Lower bounds from smaller clusters, for α α K⁻ μ⁻ μ⁻

Five point charges move in continuous three-dimensional space, with H = Σ pᵢ²/2mᵢ + Σᵢ<ⱼ qᵢqⱼ/rᵢⱼ and ħ = 1. Particles 1 to 5 are α, α, K⁻, μ⁻, μ⁻, with charges +2, +2, −1, −1, −1 and masses 35.28, 35.28, 4.672, 1, 1 in muon masses, so that energies are in muonic hartree. Only Coulomb forces act, and nothing decays. E is the bottom of the spectrum, at zero total momentum, with identical particles symmetric in space. Labels such as 13 name groups of particles. Bound E by splitting H.

Bounds are rounded outwards (lower ones down, upper ones up), with each ν in the sums over pairs rounded down. Gaps, and percentages of them, come from the printed numbers.

If H is split into pieces, E is at least the sum of their ground energies. An attraction −g/r with kinetic energy νk²/2, where the momentum k is conjugate to the separation, has the ground energy −g²/(2ν). An isolated pair has ν = 1/mᵢ + 1/mⱼ:
attracting pairs | g | ν | energy alone
13, 23 | 2 | 1/35.28 + 1/4.672 | −8.251
14, 15, 24, 25 | 2 | 1/35.28 + 1 | −1.945

Drop the repulsions (12, 34, 35, 45) and divide each particle's kinetic energy equally among its attractions. Rounded down, the pairs get ν₁₃ = ν₂₃ = 0.1164; ν₁₄ = ν₁₅ = ν₂₄ = ν₂₅ = 0.5094, so E ≥ −½[2 × 4/0.1164 + 4 × 4/0.5094] ≥ −50.070. Better, particle 1 gives all to 13; 2 gives all to 23; 3 gives 0.5 to 13 and 0.5 to 23; 4 gives 0.5 to 14 and 0.5 to 24; 5 gives 0.5 to 15 and 0.5 to 25. Then ν₁₃ = ν₂₃ = 0.1353; ν₁₄ = ν₁₅ = ν₂₄ = ν₂₅ = 0.5, and E ≥ −½[2 × 4/0.1353 + 4 × 4/0.5] ≥ −45.564.

At zero total momentum p₁ can be eliminated, and any combination Σcₙpₙ with cⱼ − cᵢ = 1 (and c₁ = 0) is conjugate to the separation of i and j. A semidefinite program picks
k₁₃ = 0.388p₂ + p₃ + 0.23p₄ + 0.23p₅, ν₁₃ = 0.1752
k₁₄ = 0.043p₂ + 0.025p₃ + p₄ + 0.028p₅, ν₁₄ = 0.528
k₁₅ = 0.043p₂ + 0.025p₃ + 0.028p₄ + p₅, ν₁₅ = 0.528
k₂₃ = −0.388p₂ + 0.612p₃ − 0.158p₄ − 0.158p₅, ν₂₃ = 0.1752
k₂₄ = −0.043p₂ − 0.017p₃ + 0.957p₄ − 0.015p₅, ν₂₄ = 0.528
k₂₅ = −0.043p₂ − 0.017p₃ − 0.015p₄ + 0.957p₅, ν₂₅ = 0.528
To three decimals, Σνk² is 0.057p₂² + 0.242p₃² + 1.026p₄² + 1.026p₅² + 0.057p₂·p₃ + 0.057p₂·p₄ + 0.057p₂·p₅ + 0.057p₃·p₄ + 0.057p₃·p₅ + 0.056p₄·p₅, and twice the kinetic energy is 0.057p₂² + 0.242p₃² + 1.028p₄² + 1.028p₅² + 0.057p₂·p₃ + 0.057p₂·p₄ + 0.057p₂·p₅ + 0.057p₃·p₄ + 0.057p₃·p₅ + 0.057p₄·p₅. Unrounded, the latter minus the former is positive semidefinite. So E ≥ −½[2 × 4/0.1752 + 4 × 4/0.528] ≥ −37.983.

A triple can also keep part of a repulsion. Each takes a positive part of the kinetic form, which fixes its three ν (rounded here, with their shares of the isolated values; the rest of each is spent in triples that lack that pair). Its energy is at least inf (hφ)/φ for its Hamiltonian h and any φ > 0 (Barta). Here log φ is a polynomial of 255 terms in compactified distances, and Bernstein expansions verify the infimum. With optimized shares:
134 (and likewise 135, 234, 235): potential −0.18/r₁₃ − 0.52/r₁₄ + 0.5/r₃₄, with ν₁₃ = 0.02014 (8.3%), ν₁₄ = 0.16679 (16%), ν₃₄ = 0.07101 (5.8%). Its pair 14 alone would have −0.8106, and the triple is above −0.8338.
145 (and likewise 245): potential −0.46/r₁₄ − 0.46/r₁₅ + 0.5/r₄₅, with ν₁₄ = 0.1463 (14%), ν₁₅ = 0.1463 (14%), ν₄₅ = 0.1802 (9.0%). Its pair 14 alone would have −0.7232, and the triple is above −0.7307.
123: potential −1.64/r₁₃ − 1.64/r₂₃ + 2/r₁₂, with ν₁₃ = 0.1993 (82%), ν₂₃ = 0.1993 (82%), ν₁₂ = 0.0005 (0.88%). Its pair 13 alone would have −6.748, and the triple is above −6.7929.
124 (and likewise 125): potential −1.02/r₁₄ − 1.02/r₂₄ + 1/r₁₂, with ν₁₄ = 0.4956 (48%), ν₂₄ = 0.4956 (48%), ν₁₂ < 0.0001. Its pair 14 alone would have −1.050, and the triple is above −1.2886.
So E ≥ −4 × 0.8338 − 2 × 0.7307 − 6.7929 − 2 × 1.2886 ≥ −14.167.

From above, 300 correlated Gaussians give E ≤ −11.115, in ball arithmetic. Relative to that energy:
pieces | E ≥ | gap | seconds
pairs, equal shares | −50.070 | 350% | –
pairs, tuned shares | −45.564 | 310% | –
pairs, mixed momenta | −37.983 | 242% | 0.04
triples | −14.167 | 27% | 140
Thus −14.167 ≤ E ≤ −11.115, from the row for triples. Triples close 89% of the gap that pairs leave.

The rest is uncertified. The triples' own trial energies add up to −13.979, so up to about 6.2% of their gap comes from bounding them, and the rest from the splitting. In the Gaussian state the repulsion is 2.47 (12), 1.44 (34, 35) and 0.912 (45), or 18% of the pairs' gap of 26.868. Each triple's mean in that state exceeds its bound. The last column is the loss, relative to |E|, of the best splitting without that triple and its copies.
triple | mean | excess, over all copies | loss without it
134 (×4) | −0.5030 | 1.3232 | 11%
145 (×2) | −0.2212 | 1.0190 | 4.2%
123 | −6.5176 | 0.2753 | 98%
124 (×2) | −1.0715 | 0.4342 | 38%

The relaxations' optimal ⟨1/r⟩, beside the Gaussian state's:
pairs | coupling | pairs' optimum | triples' optimum | Gaussians
12 | +4 | dropped | 1.0 | 0.618
13, 23 | −2 | 11.4 | 4.7 | 4.42
14, 15, 24, 25 | −2 | 3.79 | 1.8 | 1.17
34, 35 | +1 | dropped | 0.28 | 0.720
45 | +1 | dropped | 0.33 | 0.912